5-state Potts model on the pyrochlore lattice, with J₁, J₂, J₃ and J₃′

The infinite pyrochlore lattice has sites (0,0,0), (1,1,0), (1,0,1), (0,1,1), repeated with periods (2,2,0), (2,0,2) and (0,2,2), with metric R² = x² + y² + z². Each site has one of 5 colours s, and H = Σ J δ(sᵢ, sⱼ), counting each pair once, with couplings labelled by symmetry class.

class | R² | example | pairs per site
1 | 2 | (0,0,0) to (1,1,0) | 3
2 | 6 | (0,0,0) to (2,−1,1) | 6
3 | 8 | (0,0,0) to (−2,2,0), no site at its midpoint | 3
3′ | 8 | (0,0,0) to (2,2,0), a site at its midpoint | 3

Bound the ground-state energy per site, E₀, for (J₁, J₂, J₃, J₃′) = (4, 2, 1, 1), (6, 1, 2, 2) and (8, 2, 1, −1).

With spatial averages P = ⟨δ(sᵢ, sⱼ)⟩, the energy per site is E = 3J₁P₁ + 6J₂P₂ + 3J₃P₃ + 3J₃′P₃′. An inequality that holds in every state of a small cluster can be averaged over all the cluster's symmetry images. That makes it a linear constraint on these moments in any configuration, periodic or not. Below, a, b, c, … are the values on a cluster's sites, in order, and brackets give the classes of their pairs. Each step adds a constraint that the last optimum violates, and minimizes E again. The steps were picked from a wider search, with the final certificate known.

For (4, 2, 1, 1), E = 12P₁ + 12P₂ + 3P₃ + 3P₃′. Term by term, E ≥ 0 at the moments (P₁, P₂, P₃, P₃′) = (0, 0, 0, 0).
On the 6-site cluster a (1,1,0), b (2,2,0), c (1,0,1), d (0,1,1), e (2,0,2), f (0,2,2) [ab, ac, ad, cd, ce, df in class 1; ae, af, bc, bd, cf, de in 2; be, bf, ef in 3], unit weights give ⟨Σ N²⟩ = 6 + 12P₁ + 12P₂ + 6P₃ ≥ 4+1+1+1+1, or L₁ = −1 + 6P₁ + 6P₂ + 3P₃ ≥ 0. Here N is the total weight of the sites of one colour, and 5 integers with a given sum have the least Σ N² when as equal as possible. It was −1 at the last optimum; now linear programming gives E ≥ 1 at (0, 0, 1/3, 0).
On the octahedron a (2,1,−1), b (1,2,−1), c (0,0,0), d (2,2,0), e (1,0,1), f (0,1,1) [ab, ad, bd, ce, cf, ef in 1; ac, ae, bc, bf, de, df in 2; af, be, cd in 3′], unit weights give ⟨Σ N²⟩ = 6 + 12P₁ + 12P₂ + 6P₃′ ≥ 4+1+1+1+1, or L₂ = −1 + 6P₁ + 6P₂ + 3P₃′ ≥ 0. It was −1; now E ≥ 2 at (0, 0, 1/3, 1/3).
On a (2,1,−1), b (1,2,−1), c (0,0,0), d (1,1,0), e (2,2,0), f (1,0,1), g (0,1,1) [ab, ad, ae, bd, be, cd, cf, cg, de, df, dg, fg in 1; ac, af, bc, bg, ef, eg in 2; ag, bf, ce in 3′], unit weights give ⟨Σ N²⟩ = 7 + 24P₁ + 12P₂ + 6P₃′ ≥ 4+4+1+1+1, or L₃ = −2 + 12P₁ + 6P₂ + 3P₃′ ≥ 0. It was −1, but (1/6, 0, 0, 0) still reaches 2.
On a (0,0,0), b (1,1,0), c (2,2,0), d (1,0,1), e (0,1,1), f (2,0,2), g (0,2,2) [ab, ad, ae, bc, bd, be, de, df, eg in 1; bf, bg, cd, ce, dg, ef in 2; cf, cg, fg in 3; ac, af, ag in 3′], unit weights give ⟨Σ N²⟩ = 7 + 18P₁ + 12P₂ + 6P₃ + 6P₃′ ≥ 4+4+1+1+1, or L₄ = −2 + 9P₁ + 6P₂ + 3P₃ + 3P₃′ ≥ 0. It was −1/2; now E ≥ 7/3 at (1/9, 0, 1/9, 2/9).
The certificate is E − 7/3 = (1/3)L₁ + (1/3)L₃ + (2/3)L₄ + 4P₂, in which no term is negative. From above, a search of periodic cells suggests colour 1 at (0,1,−3), (0,−4,0), (2,−2,0), (0,0,0), (4,0,0), (−3,1,0), (2,2,0), (−1,3,0), (4,4,0), (1,5,0), (1,−2,3), (−1,0,3), (3,0,3), (−3,2,3), (1,2,3), (4,3,3), (−1,4,3), (2,5,3); colour 2 at (1,0,−3), (1,−3,0), (−1,−1,0), (3,−1,0), (−4,0,0), (1,1,0), (5,1,0), (−2,2,0), (3,3,0), (0,4,0), (2,−3,3), (0,−1,3), (4,−1,3), (−2,1,3), (2,1,3), (5,2,3), (0,3,3), (3,4,3); colour 3 at (0,0,−4), (3,1,−2), (0,2,−2), (0,−1,−1), (3,0,−1), (0,3,−1), (3,4,−1), (0,−3,1), (3,−2,1), (−3,0,1), (0,1,1), (3,2,1), (0,5,1), (0,−2,2), (3,1,2), (0,2,2), (−3,3,2), (3,5,2), (3,−1,4), (0,0,4), (3,3,4), (0,4,4), (0,1,5), (3,2,5); colour 4 at (1,1,−4), (1,−1,−2), (1,3,−2), (1,−2,−1), (4,−1,−1), (−2,1,−1), (1,2,−1), (4,3,−1), (1,−4,1), (−2,−1,1), (1,0,1), (4,1,1), (−2,3,1), (1,4,1), (1,−1,2), (−2,0,2), (4,2,2), (1,3,2), (−2,4,2), (4,0,4), (1,1,4), (−2,2,4), (4,4,4), (1,0,5); otherwise colour 5, with periods (6,6,0), (6,0,6), (0,6,6) (108-site cell). Per cell 36 of 324, 0 of 648, 48 of 324 and 72 of 324 pairs are alike, and the moments are (1/9, 0, 4/27, 2/9), so 7/3 ≤ E₀ ≤ 22/9. The gap, (1/3)·(1/9) + (2/3)·(1/9) = 1/9, comes from L₁ = 1/9 and L₄ = 1/9. The search did not close it.
Relative to the ordering energy (a uniformly random configuration’s energy minus this one’s), 6 − 22/9 = 32/9, the gap went 69%, 41%, 13%, 13%, 3.1%, and dropping one constraint widens it to 13% (L₁), 13% (L₃) or 13% (L₄). The simpler choice of colour 1 where 3x − z ≡ 0, 7 mod 10; colour 2 for 1, 4; colour 3 for 6, 9; colour 4 for 2, 3; otherwise colour 5 (20-site cell) has moments (1/6, 1/12, 0, 0), so the certificate's nonzero terms are L₁ = 1/2, L₃ = 1/2 and P₂ = 1/12, and it lies (1/3)·(1/2) + (1/3)·(1/2) + 4·(1/12) = 2/3 above the lower bound.

For (6, 1, 2, 2), E = 18P₁ + 6P₂ + 6P₃ + 6P₃′. With L₁ to L₄, E ≥ 2 at (0, 1/3, 0, 0).
The certificate is E − 2 = L₃ + 6P₁ + 6P₃ + 3P₃′. Take colour 1 at (0,0,0), (3,0,3), (0,3,3), (1,1,4); colour 2 at (5,0,1), (3,1,2), (0,2,2), (0,1,5); colour 3 at (5,1,0), (1,0,1), (2,1,3), (0,0,4); colour 4 at (1,1,0), (4,1,1), (2,0,2), (1,2,3); otherwise colour 5, with periods (0,4,0), (4,2,2), (−2,2,4) (20-site cell). Per cell 0 of 60, 40 of 120, 0 of 60 and 0 of 60 pairs are alike, which matches the optimum, so E₀ = 2.
For general couplings the multipliers are J₂ on L₃, 3J₁ − 12J₂ on P₁, 3J₃ on P₃ and 3J₃′ − 3J₂ on P₃′. Varying J₂ alone, the proof holds for 0 ≤ J₂ ≤ 3/2. Below 0 the structure is beaten by colour 1 at (0,0,0), (2,3,1), (3,1,2), (1,2,3); colour 2 at (2,2,0), (0,1,1), (1,3,2), (3,0,3); colour 3 at (1,1,0), (3,2,1), (2,0,2), (0,3,3); otherwise colour 4, with periods (4,0,0), (0,4,0), (0,0,4) (16-site cell), with moments (0, 1/2, 0, 0).

For (8, 2, 1, −1), E = 24P₁ + 12P₂ + 3P₃ − 3P₃′. With L₁ to L₄, E ≥ −2 at (0, 0, 1/3, 1).
On (0,0,0), (2,2,0), (2,0,2) [bc in 3; ab, ac in 3′], weights −1, 1, 1 give ⟨Σ N²⟩ = 3 + 2P₃ − 4P₃′ ≥ 1, or L₅ = 1 + P₃ − 2P₃′ ≥ 0. It was −2/3; now E ≥ −1 at (0, 0, 1/3, 2/3).
On the tetrahedron a (3,−1,0), b (0,0,0), c (0,−3,1), d (2,0,2) [ad in 2; bd in 3′; ab, bc in a further class 4, with R² = 10; ac, cd in a further class 5, with R² = 14], weights 1, −1, 1, 1 give ⟨Σ N²⟩ = 4 + 2P₂ − 2P₃′ − 4P₄ + 4P₅ ≥ 1+1, or 1 + P₂ − P₃′ − 2P₄ + 2P₅ ≥ 0. On a (0,0,0), b (2,2,0), c (3,2,1), d (2,0,2), e (3,1,2) [bc, ce, de in 1; be, cd in 2; bd in 3; ab, ad in 3′; ac, ae in 5], weights −1, 1, 1, 1, 1 give ⟨Σ N²⟩ = 5 + 6P₁ + 4P₂ + 2P₃ − 4P₃′ − 4P₅ ≥ 1+1+1, or 1 + 3P₁ + 2P₂ + P₃ − 2P₃′ − 2P₅ ≥ 0. On a (1,1,0), b (2,2,0), c (1,0,1), d (0,1,1), e (3,2,1), f (2,0,2) [ab, ac, ad, be, cd, cf in 1; ae, af, bc, bd, df, ef in 2; bf, ce in 3; de in 4], unit weights give ⟨Σ N²⟩ = 6 + 12P₁ + 12P₂ + 4P₃ + 2P₄ ≥ 4+1+1+1+1, or −1 + 6P₁ + 6P₂ + 2P₃ + P₄ ≥ 0. Adding these three with weights 1, 1 and 2 cancels P₄ and P₅ and leaves L₆ = 15P₁ + 15P₂ + 5P₃ − 3P₃′ ≥ 0. It was −1/3; now E ≥ −6/7 at (0, 0, 3/7, 5/7).
On a (0,0,0), b (2,2,0), c (3,2,1), d (2,0,2), e (3,1,2) [bc, ce, de in 1; be, cd in 2; bd in 3; ab, ad in 3′; ac, ae in 5], weights −1, 1, 1, 1, 1 give ⟨Σ N²⟩ = 5 + 6P₁ + 4P₂ + 2P₃ − 4P₃′ − 4P₅ ≥ 1+1+1, or 1 + 3P₁ + 2P₂ + P₃ − 2P₃′ − 2P₅ ≥ 0. On a (2,−2,0), b (0,0,0), c (4,0,0), d (2,2,0), e (2,0,2) [ab, cd, ce, de in 3; ac, ae, bd, be in 3′; ad, bc in a further class 6, with R² = 16], weights −1, −1, 1, 1, 1 give ⟨Σ N²⟩ = 5 + 8P₃ − 8P₃′ − 4P₆ ≥ 1, or 1 + 2P₃ − 2P₃′ − P₆ ≥ 0. On a (1,2,−1), b (0,0,0), c (4,0,0), d (2,−1,1), e (2,3,1), f (3,1,2) [ab, ae, bd, cd, cf, df, ef in 2; ac, ad, af, be, bf, ce in 5; bc, de in 6], unit weights give ⟨Σ N²⟩ = 6 + 14P₂ + 12P₅ + 4P₆ ≥ 4+1+1+1+1, or −1 + 7P₂ + 6P₅ + 2P₆ ≥ 0. Adding these three with weights 3, 2 and 1 cancels P₅ and P₆ and leaves L₇ = 4 + 9P₁ + 13P₂ + 7P₃ − 10P₃′ ≥ 0. It was −1/7; now E ≥ −24/29 at (0, 0, 12/29, 20/29).
The certificate is E + 24/29 = (9/29)L₆ + (6/29)L₇ + (507/29)P₁ + (135/29)P₂. Take colour 1 at (0,0,0), (5,0,1), (0,2,2), (1,2,7); colour 2 at (1,0,1), (3,2,1), (0,0,4), (0,2,6); colour 3 at (4,0,0), (2,2,0), (1,2,3), (1,0,5); colour 4 at (1,1,0), (5,1,0), (3,3,0), (1,3,2), (1,1,4), (1,3,6); otherwise colour 5, with periods (2,0,2), (0,4,0), (6,0,−6) (24-site cell). Per cell 0 of 72, 0 of 144, 48 of 72 and 60 of 72 pairs are alike, and the moments are (0, 0, 2/3, 5/6), so −24/29 ≤ E₀ ≤ −1/2. The gap, (9/29)·(5/6) + (6/29)·(1/3) = 19/58, comes from L₆ = 5/6 and L₇ = 1/3. The search did not close it.
Relative to the ordering energy, 36/5 + 1/2 = 77/10, the gap went 19%, 6.5%, 4.6%, 4.3%, and dropping one constraint widens it to 4.6% (L₆) or 4.6% (L₇). The simpler choice of colour 1 at (0,1,1); colour 2 at (0,5,1); colour 3 at (1,0,1), (1,4,1); colour 4 at (0,0,0), (0,4,0); otherwise colour 5, with periods (2,0,2), (0,2,2), (2,2,−4) (8-site cell) has moments (0, 0, 5/6, 11/12), so the certificate's nonzero terms are L₆ = 17/12 and L₇ = 2/3, and it lies (9/29)·(17/12) + (6/29)·(2/3) = 67/116 above the lower bound.

The searches whose results were kept took 3 s.